Two bosons and an impurity in a one-dimensional trap

Two identical bosons A of mass 1 and an atom B of mass 3 move on a continuous line, each in a harmonic trap with ħ = ω = 1. Pairs repel by gδ(x − x′), with g(AA) = 5 and g(AB) = 3. E is the third level of odd parity of the internal motion, without the centre of mass's ½.

Bounds are rounded outwards (lower ones down, upper ones up). Gaps come from the printed numbers.

In mass-scaled coordinates this is a plane oscillator, where a pair of reduced mass μ makes a δ line of strength γ = g√μ: 5√(1/2) = 3.5355 for AA and 3√(3/4) = 2.5981 for AB. Each ordering fills a wedge of angle φ, with cos²φ = (1/2) × (3/4)/1² = 3/8 (52.24°) for AAB and cos²φ = (3/4) × (3/4)/3² = 1/16 (75.52°) for ABA. Free levels are 2, 4, 4, 6, 6, 6, 8, 8, …, and hard cores on all three pairs give 3 + 180°/52.24° in AAB, so 4 ≤ E ≤ 6.446.

In the free states with (3, 0) and (1, 2) quanta along and across AA, √π V = 3.5355 × [[1, 0], [0, 1/2]] + 2 × 2.5981 × [[0.2725, −0.0254], [−0.0254, 0.5830]] ≈ [[4.951, −0.132], [−0.132, 4.797]], with eigenvalues 4.721 and 5.027, so first order estimates 4 + 5.027/√π = 6.836, beyond even the hard-core value.

Weinstein weakens each line by letting it act on only n Hermite modes. With G their free resolvent, each negative eigenvalue of 1/γ + G(ε) is a level lifted above ε. Take ε = 4.64 and the mode x exp(−x²/2), which leaves 3.14 for the motion across. On one line G = Γ(−1.32)/2Γ(−0.82) = −0.25173. Between lines whose directions differ by θ, √π G = Σⱼ C(2j, j) 4⁻ʲ cos²ʲ⁻¹θ (cos²θ − 2j sin²θ)/(2j + 2 − ε):
AA and AB, θ = 52.24°: √(3/8) × [−1/2.64 + (7/16)/0.64 − (153/512)/1.36 − (1215/8192)/3.36 − 0.0667/5.36 + …], so the whole series gives G = 0.00784
AB and the other AB, θ = 180° − 75.52°: −√(1/16) × [−1/2.64 + (29/32)/0.64 − (177/2048)/1.36 − 0.00679/3.36 − 0.000497/5.36 + …], so G = −0.13704.
On AA and the normalized sum of the AB modes (whose coupling to AA gains √2), 1/γ + G = [[0.28284 − 0.25173, 0.01109], [0.01109, 0.38490 − 0.25173 − 0.13704]], with eigenvalues −0.0071 and 0.034. Of three free levels under 4.64, two can stay, so E ≥ 4.64. At 4.69, [[0.074, −0.014], [−0.014, 0.053]] lifts zero of three, too few.

Rayleigh–Ritz with polynomials in each wedge's polar coordinates gives upper bounds. Gaps are relative to the shift from 4, about 1.42.
n | trial functions | lower | upper | gap | time
1 | hard cores | 4.64 | 6.45 | 127% | 90 ms
2 | hard cores | 5.24 | 6.45 | 85% | 0.10 s
4 | 40 | 5.4193 | 5.4247 | 0.38% | 0.12 s
8 | 84 | 5.42332 | 5.42369 | 0.026% | 0.17 s
16 | 180 | 5.423643 | 5.423688 | 0.0032% | 0.34 s
32 | 288 | 5.4236814 | 5.4236880 | 0.00046% | 0.73 s
So 5.4236814 ≤ E ≤ 5.4236880. Eight modes give 5.013 without AA (whose trial ⟨V⟩ is 0.383) and 4.726 without AB (whose trial ⟨V⟩ is 0.303).

The same methods enclose the other low levels of this symmetry.
level | free | bounds (lower at n = 8) | all cores hard
lowest | 2 | [3.528193, 3.528279] | 1 + 180°/52.24° ≈ 4.446 in AAB
second | 4 | [5.212073, 5.212085] | 1 + 360°/75.52° ≈ 5.767 in ABA
fourth | 6 | [6.841964, 6.841967] | 3 + 360°/75.52° ≈ 7.767 in ABA
fifth | 6 | [7.182747, 7.182811] | 1 + 360°/52.24° ≈ 7.891 in AAB
sixth | 6 | [7.34104, 7.34203] | 5 + 180°/52.24° ≈ 8.446 in AAB

Scaling all couplings:
g(AA), g(AB) | lower at n = 16 | upper
0.5, 0.3 | 4.2562344 | 4.2562347
2.5, 1.5 | 4.948308 | 4.948330
10, 6 | 5.849268 | 5.849314
50, 30 | 6.318073 | 6.318091